# A lower bound from local energies: 5 electrons in 5 orbitals of the propargyl radical with its C2–C1–H4 angle at 115°

The propargyl radical (C₃H₃, SMILES C#C[CH2], with its heavy atoms numbered from the left), with its C2–C1–H4 angle set to 115°. It lies in the xy plane. Bond lengths in Å: C1–C2 1.22. We keep 5 electrons in 5 atom-centred combinations of ROHF/cc-pVDZ orbitals of the doublet, and freeze the other 16. They are 1 = pz(C1), 2 = pz(C2), 3 = sp(C1), 4 = p(C2), 5 = pz(C3). Only the Coulomb integrals (pp|qq) and the larger exchange integrals (pq|pq) are kept, and the mean field of the others is included in h.

H = Σ h_pq E_pq + ½ Σ (pq|rs) (E_pq E_rs − δ_qr E_ps), where E_pq = a†_p↑ a_q↑ + a†_p↓ a_q↓. It is defined by these rounded integrals, in units of 10 millihartree, with h_pq = h_qp and (pq|rs) = (qp|rs) = (rs|pq). Any others are zero.
h11 = −182, h22 = −186, h33 = −186, h44 = −180, h55 = −139, h12 = −19, h15 = 4, h25 = −15, h34 = 18
(11|11) = 61, (11|22) = 36, (11|33) = 54, (11|44) = 36, (11|55) = 19, (22|22) = 65, (22|33) = 33, (22|44) = 56, (22|55) = 33, (33|33) = 64, (33|44) = 34, (33|55) = 19, (44|44) = 61, (44|55) = 32, (55|55) = 57
(13|13) = 4, (24|24) = 3

Proved bounds are rounded outwards, and the gaps between them come from the printed numbers. Means, estimates and other approximate numbers below are rounded one at a time, so a list of them can miss its exact total in the last digit, and one that shows as zero may just be small. The bounds and gains that are used to compare choices come from unrounded coefficients, so a proof with rounded ones can differ from them. Choices that are combined are tuned again together, so their gains do not simply add.

The aim is to bound the lowest energy E with three up and two down electrons from below, using only a guess at the sizes of the ground state's amplitudes.

## A trial state

For an upper bound use a Gutzwiller state ψ. Start from the determinant with these molecular orbitals, given as unnormalized combinations of orbitals 1 to 5:
two electrons in each of (20, 19, 0, 0, 18) and (0, 0, 5, −3, 0)
one up electron in (−8, −1, 0, 0, 10)
Expand it in occupations of the original orbitals, and multiply each term by g_p for every doubly occupied p, with g = (0.5, 1, 0.7, 0.7, 0.45).
Let z1 be the number of electrons in orbital 1 minus one, m1 its up electrons minus its down electrons, and so on. Summing exactly over the determinants of ψ gives, after rounding,
⟨z⟩ ≈ (−0.04, 0.02, 0.33, −0.33, 0.02)
⟨z²⟩ ≈ (0.29, 0.37, 0.43, 0.43, 0.17)
The off-diagonal elements of h contribute −77.548 to its energy and the rest of H −508.244, both rounded up, so E ≤ −585.79.

## One square for each pair of determinants

Choose any positive number u_I for each determinant I. If H connects I and J by the element t, take the vector v = u_J |I⟩ ± u_I |J⟩, with the sign of t. The nonnegative operator |t| v v†/(u_I u_J) has that same element, and has |t| u_J/u_I and |t| u_I/u_J on its diagonal. Subtracting one of these for every such pair leaves a diagonal operator, with the values
e_I = H_II − Σ_J |H_IJ| u_J/u_I, summed over J ≠ I.
So E is at least the lowest of these local energies, which is Barta's inequality. The off-diagonal elements of H are the h_pq, for an electron that moves between p and q, and the exchange integrals (pq|pq), for two opposite spins that change places or a pair that moves. Measure the local energies from −528, the lowest H_II, and write a determinant by what each orbital holds.

Taking every u = 1 gives Gershgorin's bound.

The lowest local energies are those of these determinants, and of any with the same sum:
|↑↓↑↓↑⟩: 0 − 2·19 − 2·18 − 2·15 = −104
|↑↓↓↑↑⟩: 7 − 2·19 − 2·18 − 2·15 − 4 − 3 = −104
|↑↓20↑⟩: 9 − 2·19 − 2·18 − 2·15 = −95
So E ≥ −528 − 104 = −632. The mean local energy, weighted by u², is about −33.84.
That mean is the energy of u itself when the signs are ignored, so no choice of u can give a bound above it.

## Improving the guess

Raising u for a determinant raises its own local energy and lowers its neighbours'. So u should grow where the local energy is lowest. Take u to be a product of factors g^f, like a Jastrow factor, where each f is a simple function of the occupations. These are the families to try:
- each orbital's charge: z1, z2, z3, z4, z5
- Gutzwiller factors: z1², z2², z3², z4², z5²
- each orbital's spin: m1, m2, m3, m4, m5
- spins across the strong hops: m1 m2, m2 m5, m3 m4
- charges across the strong hops: z1 z2, z2 z5, z3 z4
- both ends of a strong hop charged: z1² z2², z2² z5², z3² z4²
- other pairs of charges: z1 z3, z1 z4, z2 z3, z2 z4, z4 z5
- other coupled spins: m1 m3, m1 m5, m2 m4
A family is promising if it accounts for much of the variation in the local energy. So each round shows the share of its variance, weighted by u², that a least-squares fit gains from the family. But the bound depends only on the lowest local energies, so a family helps only if it tells those determinants from their neighbours. The last column is the lowest local energy with that family added, when all the g are tuned to make it highest (computed, not proved). We take the best by that column, for up to four rounds. After each choice we tune the g with a preference for values near 1, round them, and then adjust them in steps of 0.01 to raise the bound. That preference, as well as the rounding, can leave the bound below the value in the table.

## Round 1

| family | share of the variance | lowest local energy |
| --- | --- | --- |
| each orbital's charge | 20% | −104.0 |
| Gutzwiller factors | 28% | −87.0 |
| each orbital's spin | 2% | −88.5 |
| spins across the strong hops | 30% | −91.2 |
| charges across the strong hops | 7% | −91.9 |
| both ends of a strong hop charged | 9% | −91.5 |
| other pairs of charges | 29% | −104.0 |
| other coupled spins | 2% | −92.1 |

Take Gutzwiller factors. Tuning, rounding and adjusting the g gives
u = 0.92^(z1²) · 1.04^(z2²) · 0.95^(z3²) · 0.95^(z4²) · 0.57^(z5²)

The lowest local energies are those of these determinants, and of any with the same sum, where the ratios are shown rounded:
|0220↑⟩: 10 − 36·1.108 − 38·1.045 − 15·0.548 − 7·1.000 − 4·0.620 ≈ −87.30
|↑0↑↓2⟩: 19 − 30·1.6869 − 36·0.9025 − 19·0.8846 − 4·1.6140 ≈ −87.36
|↑0↓↑2⟩: 23 − 30·1.6869 − 36·0.9025 − 19·0.8846 − 4·1.6140 − 4·1.0000 ≈ −87.36
So E ≥ −528 − 87.37 = −615.37. The mean local energy, weighted by u², is about −37.93.

## Round 2

| family | share of the variance | lowest local energy |
| --- | --- | --- |
| each orbital's charge | 24% | −81.6 |
| each orbital's spin | 2% | −82.4 |
| spins across the strong hops | 26% | −82.5 |
| charges across the strong hops | 19% | −84.4 |
| both ends of a strong hop charged | 4% | −87.0 |
| other pairs of charges | 40% | −77.8 |
| other coupled spins | 3% | −84.0 |

Take other pairs of charges. Tuning, rounding and adjusting the g gives
u = 0.66^(z1²) · 1.09^(z2²) · 0.85^(z3²) · 1.05^(z4²) · 0.57^(z5²) · 1.08^(z1 z3) · 1.46^(z1 z4) · 1.21^(z2 z3) · 1.31^(z2 z4) · 0.99^(z4 z5)

The lowest local energies are those of these determinants, and of any with the same sum, where the ratios are shown rounded:
|↑↓↑↓↑⟩: 0 − 36·0.8925 − 38·0.7194 − 30·0.6213 ≈ −78.11
|↑↓↓↑↑⟩: 7 − 36·0.8925 − 38·0.7194 − 30·0.6213 − 7·1.0000 ≈ −78.11
|↑↓20↑⟩: 9 − 36·1.1204 − 19·0.8983 − 19·0.5761 − 15·0.6794 − 15·0.5681 ≈ −78.06
So E ≥ −528 − 78.11 = −606.11. The mean local energy, weighted by u², is about −41.36.

## Round 3

| family | share of the variance | lowest local energy |
| --- | --- | --- |
| each orbital's charge | 29% | −69.9 |
| each orbital's spin | 2% | −72.6 |
| spins across the strong hops | 31% | −72.5 |
| charges across the strong hops | 0% | −77.8 |
| both ends of a strong hop charged | 0% | −77.8 |
| other coupled spins | 5% | −73.7 |

Take each orbital's charge. Tuning, rounding and adjusting the g gives
u = 0.67^(z1²) · 1.03^(z2²) · 0.64^(z3²) · 1.11^(z4²) · 0.54^(z5²) · 0.88^(z1 z3) · 1.65^(z1 z4) · 1.23^(z2 z3) · 1.66^(z2 z4) · 1.44^(z4 z5) · 1.01^(z1) · 0.95^(z2) · 1.18^(z3) · 0.8^(z4) · 1.11^(z5)

The lowest local energies are those of these determinants, and of any with the same sum, where the ratios are shown rounded:
|↑↓↑↓↑⟩: 0 − 18·1.0478 − 19·0.7337 − 19·0.6491 − 15·0.6499 − 18·0.4816 − 15·0.4760 ≈ −70.69
|↑↓↓↑↑⟩: 7 − 18·1.0478 − 19·0.7337 − 19·0.6491 − 15·0.6499 − 18·0.4816 − 15·0.4760 − 7·1.0000 ≈ −70.69
|↑0202⟩: 35 − 30·1.642 − 36·1.018 − 19·0.850 − 4·0.867 ≈ −70.53
So E ≥ −528 − 70.7 = −598.7. The mean local energy, weighted by u², is about −46.99.

## Round 4

| family | share of the variance | lowest local energy |
| --- | --- | --- |
| each orbital's spin | 4% | −64.8 |
| spins across the strong hops | 53% | −64.8 |
| charges across the strong hops | 0% | −69.9 |
| both ends of a strong hop charged | 1% | −69.9 |
| other coupled spins | 10% | −66.2 |

Take spins across the strong hops. Tuning, rounding and adjusting the g gives
u = 0.88^(z1²) · 1.3^(z2²) · 0.93^(z3²) · 1.19^(z4²) · 0.63^(z5²) · 1.16^(z1 z3) · 1.82^(z1 z4) · 1.38^(z2 z3) · 1.54^(z2 z4) · 1.19^(z4 z5) · 0.93^(z2) · 1.19^(z3) · 0.81^(z4) · 1.11^(z5) · 0.66^(m1 m2) · 0.84^(m2 m5) · 0.64^(m3 m4)

The lowest local energies are those of these determinants, and of any with the same sum, where the ratios are shown rounded:
|↑↓↑↓↑⟩: 0 − 18·1.0406 − 19·0.6820 − 19·0.5898 − 18·0.4821 − 15·0.5419 − 15·0.3804 ≈ −65.41
|0↑202⟩: 21 − 15·1.8436 − 36·0.7289 − 19·1.1298 − 4·1.5686 − 4·0.9684 − 4·0.2132 ≈ −65.36
|↑2200⟩: 39 − 15·2.47 − 36·0.90 − 15·1.07 − 19·0.52 − 4·2.04 − 3·0.28 ≈ −65.38
So E ≥ −528 − 65.41 = −593.41. The mean local energy, weighted by u², is about −54.68.

## Where the slack is

The bound is about 7.62 below the upper bound. In ψ the squares account for 4.98 of that, and local energies above the lowest for 2.64. A perfect u would give about −590.59 (computed, not proved), which is the lowest energy if every off-diagonal element of H is made negative. The rest of the way to E is the price of ignoring the signs, which can't all be favourable around every loop of moves.

## Result

So −593.41 ≤ E ≤ −585.79 is proved for this Hamiltonian. The window is 7.62 wide (about 76 millihartree). Diagonalizing in floating point gives E ≈ −587.42, which isn't part of the proof.

# The same method for 9 electrons in 7 orbitals of the vinoxy radical with its H4–C1–C2–O dihedral at 30°

The vinoxy radical (C₂H₃O, SMILES [CH2]C=O, with its heavy atoms numbered from the left), turned about its C1–C2 bond so that the dihedral H4–C1–C2–O is 30° (from 0°). Bond lengths in Å: C2–O 1.23; C1–H5 1.07. We keep 9 electrons in 7 atom-centred combinations of ROHF/def2-SVP orbitals of the doublet, and freeze the other 14. They are 1 = sp(O), 2 = sp(C1→H5), 3 = s(H5), 4 = p(C2), 5 = p(O), 6 = p′(O), 7 = p(C1). Only the Coulomb integrals (pp|qq) and the larger exchange integrals (pq|pq) are kept, and the mean field of the others is included in h. Off-diagonal elements of h that are smaller than 30 millihartree are dropped.

H = Σ h_pq E_pq + ½ Σ (pq|rs) (E_pq E_rs − δ_qr E_ps), where E_pq = a†_p↑ a_q↑ + a†_p↓ a_q↓. It is defined by these rounded integrals, in units of 10 millihartree, with h_pq = h_qp and (pq|rs) = (qp|rs) = (rs|pq). Any others are zero.
h11 = −470, h22 = −285, h33 = −223, h44 = −300, h55 = −439, h66 = −435, h77 = −270, h23 = −41, h24 = 6, h26 = 3, h45 = −17, h47 = −12
(11|11) = 88, (11|22) = 19, (11|33) = 15, (11|44) = 32, (11|55) = 74, (11|66) = 71, (11|77) = 20, (22|22) = 82, (22|33) = 51, (22|44) = 31, (22|55) = 21, (22|66) = 21, (22|77) = 59, (33|33) = 81, (33|44) = 22, (33|55) = 16, (33|66) = 16, (33|77) = 37, (44|44) = 64, (44|55) = 37, (44|66) = 37, (44|77) = 32, (55|55) = 80, (55|66) = 70, (55|77) = 22, (66|66) = 76, (66|77) = 22, (77|77) = 57
(15|15) = 11, (16|16) = 10, (27|27) = 6, (56|56) = 4

The aim is to bound the lowest energy E with five up and four down electrons from below, using only a guess at the sizes of the ground state's amplitudes.

## A trial state

For an upper bound use a Gutzwiller state ψ. Start from the determinant with these molecular orbitals, given as unnormalized combinations of orbitals 1 to 7:
two electrons in each of (1, 0, 0, 0, 0, 0, 0), (0, 50, 50, −4, 1, 0, 0), (0, 0, 1, 25, 50, 0, 20) and (0, 0, 1, 0, 0, 50, 0)
one up electron in (0, 0, 1, 9, −25, 0, 50)
Expand it in occupations of the original orbitals, and multiply each term by g_p for every doubly occupied p, with g = (0.85, 0.95, 0.75, 1, 0.4, 0.85, 0.4).
Summing exactly over the determinants of ψ gives, after rounding,
⟨z⟩ ≈ (1.00, 0.09, −0.10, −0.18, 0.22, 1.00, −0.04)
⟨z²⟩ ≈ (1.00, 0.42, 0.42, 0.37, 0.32, 1.00, 0.12)
The off-diagonal elements of h contribute −118.20 to its energy and the rest of H −1915.69, both rounded up, so E ≤ −2033.89.

## One square for each pair of determinants

The off-diagonal elements of H are the h_pq, for an electron that moves between p and q, and the exchange integrals (pq|pq), for two opposite spins that change places or a pair that moves. Measure the local energies from −1940, the lowest H_II, and write a determinant by what each orbital holds.

Taking every u = 1 gives Gershgorin's bound.

The lowest local energies are those of these determinants, and of any with the same sum:
|2↑↓↓↑2↑⟩: 0 − 2·41 − 2·17 − 2·12 − 2·6 − 3 = −155
|2↓↑↑2↑↓⟩: 5 − 2·41 − 2·12 − 17 − 2·6 − 2·3 = −136
|2↓↑↓↑2↑⟩: 6 − 2·41 − 2·17 − 2·12 − 6 − 3 = −143
So E ≥ −1940 − 155 = −2095. The mean local energy, weighted by u², is about 70.91.

## Improving the guess

Take u to be a product of factors g^f, like a Jastrow factor, where each f is a simple function of the occupations. These are the families to try:
- each orbital's charge: z1, z2, z3, z4, z5, z6, z7
- Gutzwiller factors: z1², z2², z3², z4², z5², z6², z7²
- each orbital's spin: m1, m2, m3, m4, m5, m6, m7
- spins across the strong hops: m2 m3, m4 m5
- charges across the strong hops: z2 z3, z4 z5
- both ends of a strong hop charged: z2² z3², z4² z5²
- other pairs of charges: z1 z4, z1 z5, z1 z6, z2 z7, z3 z7, z4 z6, z5 z6
- other coupled spins: m1 m5, m1 m6, m2 m4, m2 m6, m2 m7, m4 m7, m5 m6
The last column is the lowest local energy with that family added, when all the g are tuned to make it highest (computed, not proved).

## Round 1

| family | share of the variance | lowest local energy |
| --- | --- | --- |
| each orbital's charge | 80% | −152.7 |
| Gutzwiller factors | 20% | −126.7 |
| each orbital's spin | 0% | −143.9 |
| spins across the strong hops | 4% | −128.2 |
| charges across the strong hops | 29% | −136.5 |
| both ends of a strong hop charged | 8% | −136.5 |
| other pairs of charges | 40% | −152.7 |
| other coupled spins | 1% | −135.6 |

Take Gutzwiller factors. Tuning, rounding and adjusting the g gives
u = 0.76^(z2²) · 1.12^(z3²) · 1.14^(z4²) · 0.71^(z5²) · 1.02^(z6²) · 0.61^(z7²)

The lowest local energies are those of these determinants, and of any with the same sum, where the ratios are shown rounded:
|2↑↓↓↑2↑⟩: 0 − 82·0.8512 − 34·0.8094 − 24·0.6954 − 12·0.8664 − 3·0.7451 ≈ −126.64
|20↑0222⟩: 24 − 41·1.474 − 34·1.235 − 24·1.438 − 6·1.290 − 6·1.000 ≈ −126.68
|22002↑2⟩: 64 − 82·1.174812 − 34·1.235483 − 24·1.438021 − 12·1.154201 − 3·1.342105 ≈ −126.73
So E ≥ −1940 − 126.74 = −2066.74. The mean local energy, weighted by u², is about 66.05.

## Round 2

| family | share of the variance | lowest local energy |
| --- | --- | --- |
| each orbital's charge | 60% | −117.0 |
| each orbital's spin | 0% | −120.8 |
| spins across the strong hops | 2% | −115.7 |
| charges across the strong hops | 32% | −116.8 |
| both ends of a strong hop charged | 0% | −114.9 |
| other pairs of charges | 32% | −118.1 |
| other coupled spins | 0% | −119.4 |

Take both ends of a strong hop charged. Tuning, rounding and adjusting the g gives
u = 0.33^(z2²) · 0.36^(z3²) · 0.84^(z4²) · 0.64^(z5²) · 1.23^(z6²) · 0.62^(z7²) · 7.33^(z2² z3²) · 1.49^(z4² z5²)

The lowest local energies are those of these determinants, and of any with the same sum, where the ratios are shown rounded:
|2↑↓↓↑2↑⟩: 0 − 82·0.8708 − 34·0.8010 − 24·0.5208 − 12·0.2772 − 3·0.2683 ≈ −115.27
|20↑↑2↓2⟩: 16 − 41·1.0909 − 12·2.0187 − 6·3.7927 − 17·1.3125 − 3·3.7273 − 6·1.0000 ≈ −115.20
|2202↑20⟩: 44 − 82·1.1484 − 24·1.9201 − 17·0.7619 − 6·1.0000 ≈ −115.20
So E ≥ −1940 − 115.28 = −2055.28. The mean local energy, weighted by u², is about 57.99.

## Round 3

| family | share of the variance | lowest local energy |
| --- | --- | --- |
| each orbital's charge | 61% | −108.9 |
| each orbital's spin | 1% | −112.0 |
| spins across the strong hops | 3% | −112.5 |
| charges across the strong hops | 45% | −112.3 |
| other pairs of charges | 29% | −108.9 |
| other coupled spins | 0% | −111.4 |

Take each orbital's charge. Tuning, rounding and adjusting the g gives
u = 0.33^(z2²) · 0.35^(z3²) · 0.72^(z4²) · 0.52^(z5²) · 0.77^(z6²) · 0.8^(z7²) · 7.23^(z2² z3²) · 1.69^(z4² z5²) · 1.91^(z1) · 0.7^(z2) · 0.66^(z3) · 0.78^(z4) · 1.2^(z5) · 1.77^(z6) · 0.68^(z7)

The lowest local energies are those of these determinants, and of any with the same sum, where the ratios are shown rounded:
|2↑↓↓↑2↑⟩: 0 − 41·0.8857 − 41·0.7873 − 17·0.9734 − 12·0.6607 − 17·0.4113 − 12·0.5022 − 6·0.2648 − 6·0.2132 − 3·0.1695 ≈ −109.46
|2↓↑↑2↑↓⟩: 5 − 41·0.8857 − 41·0.7873 − 17·0.9000 − 12·1.1166 − 12·0.8486 − 6·0.4474 − 6·0.3604 − 3·0.6425 − 3·0.1005 ≈ −109.55
|20↑2022⟩: 68 − 34·2.4314 − 41·1.1249 − 12·2.2350 − 6·1.5564 − 6·1.0597 − 11·0.3947 − 4·0.4596 ≈ −109.49
So E ≥ −1940 − 109.56 = −2049.56. The mean local energy, weighted by u², is about −41.26.

## Round 4

| family | share of the variance | lowest local energy |
| --- | --- | --- |
| each orbital's spin | 3% | −106.4 |
| spins across the strong hops | 16% | −106.6 |
| charges across the strong hops | 40% | −104.7 |
| other pairs of charges | 25% | −105.0 |
| other coupled spins | 3% | −104.7 |

Take other coupled spins. Tuning, rounding and adjusting the g gives
u = 0.36^(z2²) · 0.4^(z3²) · 0.83^(z4²) · 0.53^(z5²) · 0.87^(z6²) · 0.97^(z7²) · 5.84^(z2² z3²) · 1.56^(z4² z5²) · 1.97^(z1) · 0.73^(z2) · 0.67^(z3) · 0.73^(z4) · 1.09^(z5) · 1.81^(z6) · 0.73^(z7) · 0.97^(m2 m4) · 0.98^(m2 m6) · 0.99^(m2 m7) · 0.79^(m4 m7) · 1.01^(m5 m6)

The lowest local energies are those of these determinants, and of any with the same sum, where the ratios are shown rounded:
|2↑↓↑↓2↑⟩: 0 − 41·0.9541 − 41·0.8037 − 17·1.3372 − 17·0.5998 − 3·0.1721 ≈ −105.52
|2↑↓↓2↑↑⟩: 5 − 41·0.916 − 41·0.772 − 24·0.972 − 17·0.796 − 12·0.368 ≈ −105.48
|220↑2↑↓⟩: 28 − 41·1.1366 − 41·1.0479 − 24·0.9922 − 17·0.8368 − 3·1.0053 − 6·0.4816 ≈ −105.51
So E ≥ −1940 − 105.52 = −2045.52. The mean local energy, weighted by u², is about −42.77.

## Where the slack is

The bound is about 11.63 below the upper bound. In ψ the squares account for 6.24 of that, and local energies above the lowest for 5.38. Rounding accounts for the remaining 0.01. A perfect u would give about −2034.28 (computed, not proved), which is the lowest energy if every off-diagonal element of H is made negative. The rest of the way to E is the price of ignoring the signs, which can't all be favourable around every loop of moves.

## Result

So −2045.52 ≤ E ≤ −2033.89 is proved for this Hamiltonian. The window is 11.63 wide (about 116 millihartree). Diagonalizing in floating point gives E ≈ −2034.24, which isn't part of the proof.

# The same method for 9 electrons in 7 orbitals of the vinoxy radical with its H4–C1–C2–O dihedral at 120°

The vinoxy radical (C₂H₃O, SMILES [CH2]C=O, with its heavy atoms numbered from the left), turned about its C1–C2 bond so that the dihedral H4–C1–C2–O is 120° (from 0°). Bond lengths in Å: C2–O 1.23; C1–H5 1.08. We keep 9 electrons in 7 atom-centred combinations of ROHF/def2-SVP orbitals of the doublet, and freeze the other 14. They are 1 = sp(O), 2 = sp(C1→H5), 3 = s(H5), 4 = p(C2), 5 = p(O), 6 = p′(O), 7 = p(C1). Only the Coulomb integrals (pp|qq) and the larger exchange integrals (pq|pq) are kept, and the mean field of the others is included in h. Off-diagonal elements of h that are smaller than 30 millihartree are dropped.

H = Σ h_pq E_pq + ½ Σ (pq|rs) (E_pq E_rs − δ_qr E_ps), where E_pq = a†_p↑ a_q↑ + a†_p↓ a_q↓. It is defined by these rounded integrals, in units of 10 millihartree, with h_pq = h_qp and (pq|rs) = (qp|rs) = (rs|pq). Any others are zero.
h11 = −473, h22 = −289, h33 = −235, h44 = −299, h55 = −442, h66 = −439, h77 = −272, h23 = −41, h24 = 10, h45 = −17, h47 = −7
(11|11) = 88, (11|22) = 20, (11|33) = 17, (11|44) = 32, (11|55) = 74, (11|66) = 71, (11|77) = 20, (22|22) = 82, (22|33) = 51, (22|44) = 31, (22|55) = 21, (22|66) = 22, (22|77) = 58, (33|33) = 81, (33|44) = 23, (33|55) = 18, (33|66) = 18, (33|77) = 37, (44|44) = 64, (44|55) = 37, (44|66) = 37, (44|77) = 31, (55|55) = 81, (55|66) = 70, (55|77) = 22, (66|66) = 76, (66|77) = 23, (77|77) = 55
(15|15) = 11, (16|16) = 10, (27|27) = 6, (56|56) = 4

The aim is to bound the lowest energy E with five up and four down electrons from below, using only a guess at the sizes of the ground state's amplitudes.

## A trial state

For an upper bound use a Gutzwiller state ψ. Start from the determinant with these molecular orbitals, given as unnormalized combinations of orbitals 1 to 7:
two electrons in each of (1, 0, 0, 0, 0, 0, 0), (0, 50, 49, −6, 2, 0, 0), (0, 0, 2, 23, 50, 0, 12) and (0, 0, 0, 0, 0, 1, 0)
one up electron in (0, 0, 1, 4, −14, 0, 50)
Expand it in occupations of the original orbitals, and multiply each term by g_p for every doubly occupied p, with g = (0.85, 0.95, 0.75, 0.95, 0.45, 0.85, 0.35).
Summing exactly over the determinants of ψ gives, after rounding,
⟨z⟩ ≈ (1.00, 0.11, −0.12, −0.25, 0.27, 1.00, −0.01)
⟨z²⟩ ≈ (1.00, 0.43, 0.43, 0.39, 0.38, 1.00, 0.04)
The off-diagonal elements of h contribute −114.527 to its energy and the rest of H −1936.196, both rounded up, so E ≤ −2050.72.

## One square for each pair of determinants

The off-diagonal elements of H are the h_pq, for an electron that moves between p and q, and the exchange integrals (pq|pq), for two opposite spins that change places or a pair that moves. Measure the local energies from −1959, the lowest H_II, and write a determinant by what each orbital holds.

Taking every u = 1 gives Gershgorin's bound.

The lowest local energies are those of these determinants, and of any with the same sum:
|2↑↓↓↑2↑⟩: 0 − 2·41 − 2·17 − 2·10 − 2·7 = −150
|2↓↑↑↓2↑⟩: 6 − 2·41 − 2·17 − 2·10 − 6 = −136
|2↓↑↓↑2↑⟩: 6 − 2·41 − 2·17 − 2·7 − 6 = −130
So E ≥ −1959 − 150 = −2109. The mean local energy, weighted by u², is about 71.61.

## Improving the guess

Take u to be a product of factors g^f, like a Jastrow factor, where each f is a simple function of the occupations. These are the families to try:
- each orbital's charge: z1, z2, z3, z4, z5, z6, z7
- Gutzwiller factors: z1², z2², z3², z4², z5², z6², z7²
- each orbital's spin: m1, m2, m3, m4, m5, m6, m7
- spins across the strong hops: m2 m3, m4 m5
- charges across the strong hops: z2 z3, z4 z5
- both ends of a strong hop charged: z2² z3², z4² z5²
- other pairs of charges: z1 z4, z1 z5, z1 z6, z2 z7, z3 z7, z4 z6, z5 z6
- other coupled spins: m1 m5, m1 m6, m2 m4, m2 m7, m4 m7, m5 m6
The last column is the lowest local energy with that family added, when all the g are tuned to make it highest (computed, not proved).

## Round 1

| family | share of the variance | lowest local energy |
| --- | --- | --- |
| each orbital's charge | 79% | −150.0 |
| Gutzwiller factors | 20% | −126.5 |
| each orbital's spin | 0% | −139.3 |
| spins across the strong hops | 4% | −128.4 |
| charges across the strong hops | 29% | −135.3 |
| both ends of a strong hop charged | 8% | −135.3 |
| other pairs of charges | 38% | −150.0 |
| other coupled spins | 1% | −132.1 |

Take Gutzwiller factors. Tuning, rounding and adjusting the g gives
u = 0.76^(z2²) · 1.16^(z3²) · 1.18^(z4²) · 0.74^(z5²) · 0.4^(z7²)

The lowest local energies are those of these determinants, and of any with the same sum, where the ratios are shown rounded:
|2↑↓↓↑2↑⟩: 0 − 82·0.8816 − 34·0.8732 − 20·0.8968 − 14·0.4720 ≈ −126.52
|220022↑⟩: 30 − 82·1.1343 − 34·1.1452 − 20·1.1151 − 7·0.3390 ≈ −126.62
|22002↑2⟩: 58 − 82·1.1343 − 34·1.1452 − 14·2.1186 − 20·1.1151 ≈ −125.91
So E ≥ −1959 − 126.63 = −2085.63. The mean local energy, weighted by u², is about 65.09.

## Round 2

| family | share of the variance | lowest local energy |
| --- | --- | --- |
| each orbital's charge | 57% | −115.6 |
| each orbital's spin | 0% | −122.8 |
| spins across the strong hops | 2% | −115.7 |
| charges across the strong hops | 36% | −115.3 |
| both ends of a strong hop charged | 0% | −111.2 |
| other pairs of charges | 29% | −117.9 |
| other coupled spins | 0% | −119.5 |

Take both ends of a strong hop charged. Tuning, rounding and adjusting the g gives
u = 0.37^(z2²) · 0.42^(z3²) · 0.62^(z4²) · 0.61^(z5²) · 0.55^(z7²) · 5.61^(z2² z3²) · 2.3^(z4² z5²)

The lowest local energies are those of these determinants, and of any with the same sum, where the ratios are shown rounded:
|20↑↑2↓2⟩: 14 − 41·1.1351 − 10·3.8541 − 7·2.5927 − 17·1.0164 − 6·1.0000 ≈ −112.51
|220022↑⟩: 30 − 82·1.1471 − 34·1.1496 − 20·0.3378 − 7·0.3857 ≈ −112.60
|20↑2↑2↓⟩: 44 − 20·4.3592 − 41·1.1351 − 17·0.9839 − 7·0.8871 ≈ −112.66
So E ≥ −1959 − 112.66 = −2071.66. The mean local energy, weighted by u², is about 60.89.

## Round 3

| family | share of the variance | lowest local energy |
| --- | --- | --- |
| each orbital's charge | 58% | −103.2 |
| each orbital's spin | 1% | −108.8 |
| spins across the strong hops | 3% | −109.9 |
| charges across the strong hops | 44% | −109.3 |
| other pairs of charges | 26% | −106.0 |
| other coupled spins | 0% | −109.0 |

Take each orbital's charge. Tuning, rounding and adjusting the g gives
u = 0.41^(z2²) · 0.42^(z3²) · 0.62^(z4²) · 0.46^(z5²) · 0.65^(z7²) · 4.77^(z2² z3²) · 2.38^(z4² z5²) · 2.13^(z1) · 0.7^(z2) · 0.62^(z3) · 0.76^(z4) · 1.13^(z5) · 1.62^(z6) · 0.8^(z7)

The lowest local energies are those of these determinants, and of any with the same sum, where the ratios are shown rounded:
|2↑0↓2↑2⟩: 20 − 41·0.8646 − 10·3.1332 − 10·2.6580 − 17·0.9065 − 7·2.1566 ≈ −103.87
|20202↑2⟩: 61 − 82·1.3745 − 34·0.9909 − 14·0.9905 − 6·0.7656 ≈ −103.86
|202202↑⟩: 98 − 82·1.3745 − 34·2.1905 − 20·0.3192 − 7·0.4637 − 11·0.2814 − 4·0.4865 ≈ −103.86
So E ≥ −1959 − 103.87 = −2062.87. The mean local energy, weighted by u², is about −43.35.

## Round 4

| family | share of the variance | lowest local energy |
| --- | --- | --- |
| each orbital's spin | 3% | −101.1 |
| spins across the strong hops | 17% | −101.3 |
| charges across the strong hops | 41% | −100.4 |
| other pairs of charges | 22% | −101.7 |
| other coupled spins | 2% | −100.3 |

Take other coupled spins. Tuning, rounding and adjusting the g gives
u = 0.44^(z2²) · 0.43^(z3²) · 0.67^(z4²) · 0.47^(z5²) · 0.73^(z7²) · 4.39^(z2² z3²) · 2.23^(z4² z5²) · 2.11^(z1) · 0.73^(z2) · 0.65^(z3) · 0.72^(z4) · 1.07^(z5) · 1.6^(z6) · 0.8^(z7) · 0.97^(m2 m4) · 0.91^(m4 m7)

The lowest local energies are those of these determinants, and of any with the same sum, where the ratios are shown rounded:
|2↑↓↓2↑↑⟩: 5 − 41·0.90483 − 41·0.71738 − 17·0.84672 − 7·1.06973 − 7·0.86648 − 10·0.58835 − 10·0.57234 ≈ −101.07
|2↓↑↑↓2↑⟩: 6 − 41·0.9048 − 41·0.7174 − 17·1.1124 − 17·0.5037 − 6·1.1362 − 10·0.3186 − 10·0.3099 ≈ −101.09
|20↑↓2↑2⟩: 14 − 41·1.1315 − 10·3.4428 − 17·0.9592 − 7·1.8420 − 6·0.8327 ≈ −101.02
So E ≥ −1959 − 101.09 = −2060.09. The mean local energy, weighted by u², is about −42.55.

## Where the slack is

The bound is about 9.37 below the upper bound. In ψ the squares account for 5.08 of that, and local energies above the lowest for 4.29. A perfect u would give about −2051.12 (computed, not proved), which is the lowest energy if every off-diagonal element of H is made negative. The rest of the way to E is the price of ignoring the signs, which can't all be favourable around every loop of moves.

## Result

So −2060.09 ≤ E ≤ −2050.72 is proved for this Hamiltonian. The window is 9.37 wide (about 94 millihartree). Diagonalizing in floating point gives E ≈ −2051.08, which isn't part of the proof.